Twelve strictly correlated electrons in a harmonic dot

In the continuous plane, twelve electrons have the angle-averaged density ρ of oscillator orbitals of unit length. By radial nodes and angular momentum, the occupations are 2 in (0, 0), 4 in (0, 1), 2 in (1, 0) and 4 in (0, 2). Pairs at distance d repel with w = 1/d. V is the least mean repulsion of any plan, a joint distribution of the 12 positions with density ρ.

Bounds on V and on integrals are rounded outwards (lower ones down, upper ones up), and percentages come from the printed numbers unless stated otherwise. The tangent's constant term is rounded down.

For a closed-form bound, project each position stereographically to a unit vector X in three dimensions, with r = 1.2 on the equator. Then 1/d = cc′/|X − X′| for c² = 2.4/(1.44 + r²). By its tangent in |X − X′|² near 1.5², 1/|X − X′| is at least 0.7037 + 0.2963 X·X′. The pair sums are squares of Σc and ΣcX less self-terms, and a mean square is at least the squared mean. With ∫ρc ≥ 10.35, ∫ρc² ≤ 9.403 and |∫ρcX| ≥ 0.37, this gives V ≥ ½[0.7037(10.35² − 9.403) + 0.2963(0.37² − 9.403)] ≥ 33.0.

Upper bounds. The mean number N(r) within r is 1, 2, … at r = 0.529, 0.777, 0.971, 1.13, 1.28, 1.41, 1.54, 1.67, 1.82, 2.00, 2.24. Cut ρ into 2400 thin annuli of equal weight, deal them into 200 equally likely configurations, optimize each one's angles and rotate it at random. Placing electrons at N(r) = t, 1 + t, 2 + t, … for 0 < t < 1 gives V ≤ 37.584, the zigzag t, 2 − t, 2 + t, 4 − t, 4 + t, … gives 37.504, and annealing the deal gives 37.476 (10 s).

Lower bounds. Suppose w ≥ g = u(r) + u(r′) + Σ_{l≤L} K_l(r, r′) cos lθ at all radii and mutual angles θ, where each kernel K_l is positive semidefinite. Summed over all pairs and self-pairs, its term is a sum of squared multipole moments, which average at least those of ρ (zero for l > 0). So V ≥ 11∫ρu + ½∬ρρK₀ − ½Σ∫ρK_l(r, r). A semidefinite program finds g in 20 radial splines, and interval arithmetic checks it everywhere, lowering it slightly where needed. Gaps to the best plan are relative to its repulsion:
L | unknowns | V ≥ | gap | time | g at r = r′ = 1.4
0 | 210 | 26.030 | 31% | 6 s | 0.357
1 | 420 | 33.203 | 11% | 8 s | 0.503 + 0.212 cos θ
2 | 630 | 35.822 | 4.4% | 9 s | 0.588 + 0.335 cos θ + 0.105 cos 2θ
3 | 840 | 36.885 | 1.6% | 8 s | 0.645 + 0.422 cos θ + 0.172 cos 2θ + 0.057 cos 3θ
4 | 1050 | 37.284 | 0.51% | 12 s | 0.683 + 0.481 cos θ + 0.219 cos 2θ + 0.093 cos 3θ + 0.030 cos 4θ
6 | 1470 | 37.438 | 0.10% | 18 s | 0.716 + 0.535 cos θ + 0.264 cos 2θ + 0.128 cos 3θ + 0.057 cos 4θ + 0.020 cos 5θ + 0.004 cos 6θ
8 | 1890 | 37.439 | 0.099% | 25 s | 0.716 + 0.535 cos θ + 0.264 cos 2θ + 0.129 cos 3θ + 0.057 cos 4θ + 0.021 cos 5θ + 0.004 cos 6θ
Terms of g under 0.0005 in size are left out.

So 37.439 ≤ V ≤ 37.476. What follows is uncertified. In the best plan, multipole fluctuations account for 6% of the unrounded gap (l = 0), 7% (l = 1), 13% (l = 2), 5% (l = 3), 6% (l = 4) and 3% (l = 5). The rest is any other l, w − g on the plan's pairs, and discretization.

The bound's derivative approximates the Kantorovich potential v = δV/δρ; a trap −v would balance the repulsion. The last three columns are averages over the best plan, for an electron at r and for the count within r:
r | N(r) | ρ | v − v(2.7) | r² × outward force | distance to nearest neighbour | count's variance
0.23 | 0.21 | 1.2 | 4.81 | 0.03 | 0.98 | 0.16
0.4 | 0.60 | 1.1 | 4.69 | 0.15 | 1.0 | 0.24
0.73 | 1.79 | 0.96 | 4.28 | 0.85 | 0.97 | 0.30
0.97 | 3.00 | 0.94 | 3.86 | 1.85 | 1.0 | 0.21
1.2 | 4.46 | 0.93 | 3.36 | 3.50 | 1.0 | 0.54
1.3 | 5.18 | 0.91 | 3.12 | 4.31 | 1.0 | 1.41
1.5 | 6.70 | 0.81 | 2.60 | 6.00 | 1.1 | 0.26
1.6 | 7.46 | 0.74 | 2.33 | 6.73 | 1.1 | 0.42
1.8 | 8.87 | 0.57 | 1.81 | 8.10 | 1.2 | 1.14
2 | 10.02 | 0.40 | 1.33 | 9.20 | 1.2 | 0.22
2.4 | 11.40 | 0.14 | 0.499 | 10.50 | 1.4 | 0.35
2.7 | 11.81 | 0.047 | 0 | 10.97 | 1.6 | 0.16

How closely the rounded series for g follow w at r = r′ = 1.4 (rounded and not yet lowered, they can slightly exceed it):
θ | w | L = 1 | L = 2 | L = 4 | L = 8
15° | 2.736 | 0.708 | 1.003 | 1.418 | 1.587
30° | 1.380 | 0.687 | 0.931 | 1.194 | 1.261
45° | 0.933 | 0.653 | 0.825 | 0.927 | 0.931
60° | 0.714 | 0.609 | 0.703 | 0.706 | 0.709
75° | 0.587 | 0.558 | 0.584 | 0.567 | 0.583
90° | 0.505 | 0.503 | 0.483 | 0.494 | 0.505
105° | 0.450 | 0.448 | 0.410 | 0.450 | 0.448
120° | 0.412 | 0.397 | 0.368 | 0.411 | 0.411
150° | 0.370 | 0.319 | 0.350 | 0.361 | 0.370
180° | 0.357 | 0.291 | 0.358 | 0.358 | 0.356

Each program's dual is a relaxed pair distribution. In any plan 12 + 2⟨Σ_{i<j} cos lθ⟩ is a mean square, but these distributions need to keep it nonnegative only for l ≤ L:
l | L = 1 | L = 2 | L = 4 | L = 8 | plan
1 | 0.4 | 0.1 | 0.2 | 0.3 | 0.3
2 | −114 | 1.8 | 0.3 | 0.4 | 0.3
3 | 44 | −104 | 3 | 0.9 | 0.6
4 | 125 | 53 | 6 | 9 | 9
5 | −36 | 22 | −63 | 2.5 | 1.9
6 | −82 | 101 | 74 | 1.3 | 1.5

Some of the plan's configurations, as radii and angles from the outermost, with their repulsion before rounding:
2.3 at 0°, 2.3 at 107°, 1.9 at 293°, 1.9 at 173°, 1.8 at 233°, 1.2 at 76°, 1.2 at 29°, 1.1 at 332°, 1.1 at 133°, 0.91 at 268°, 0.90 at 198°, 0.16 at 52°: repulsion 37.0
2.2 at 0°, 2.1 at 151°, 2.0 at 76°, 1.8 at 254°, 1.6 at 208°, 1.6 at 300°, 1.2 at 39°, 1.2 at 111°, 1.0 at 341°, 0.93 at 171°, 0.70 at 256°, 0.28 at 68°: repulsion 37.7
2.3 at 0°, 2.2 at 161°, 1.8 at 80°, 1.8 at 259°, 1.6 at 305°, 1.6 at 214°, 1.3 at 40°, 1.3 at 120°, 0.98 at 346°, 0.91 at 175°, 0.65 at 262°, 0.37 at 76°: repulsion 37.8
2.6 at 0°, 2.1 at 171°, 1.7 at 263°, 1.7 at 85°, 1.5 at 309°, 1.5 at 219°, 1.4 at 41°, 1.4 at 127°, 1.0 at 352°, 0.83 at 177°, 0.59 at 271°, 0.44 at 76°: repulsion 37.7
2.8 at 0°, 2.0 at 178°, 1.7 at 267°, 1.7 at 90°, 1.5 at 313°, 1.5 at 45°, 1.4 at 224°, 1.4 at 133°, 1.1 at 358°, 0.75 at 179°, 0.55 at 279°, 0.50 at 76°: repulsion 37.6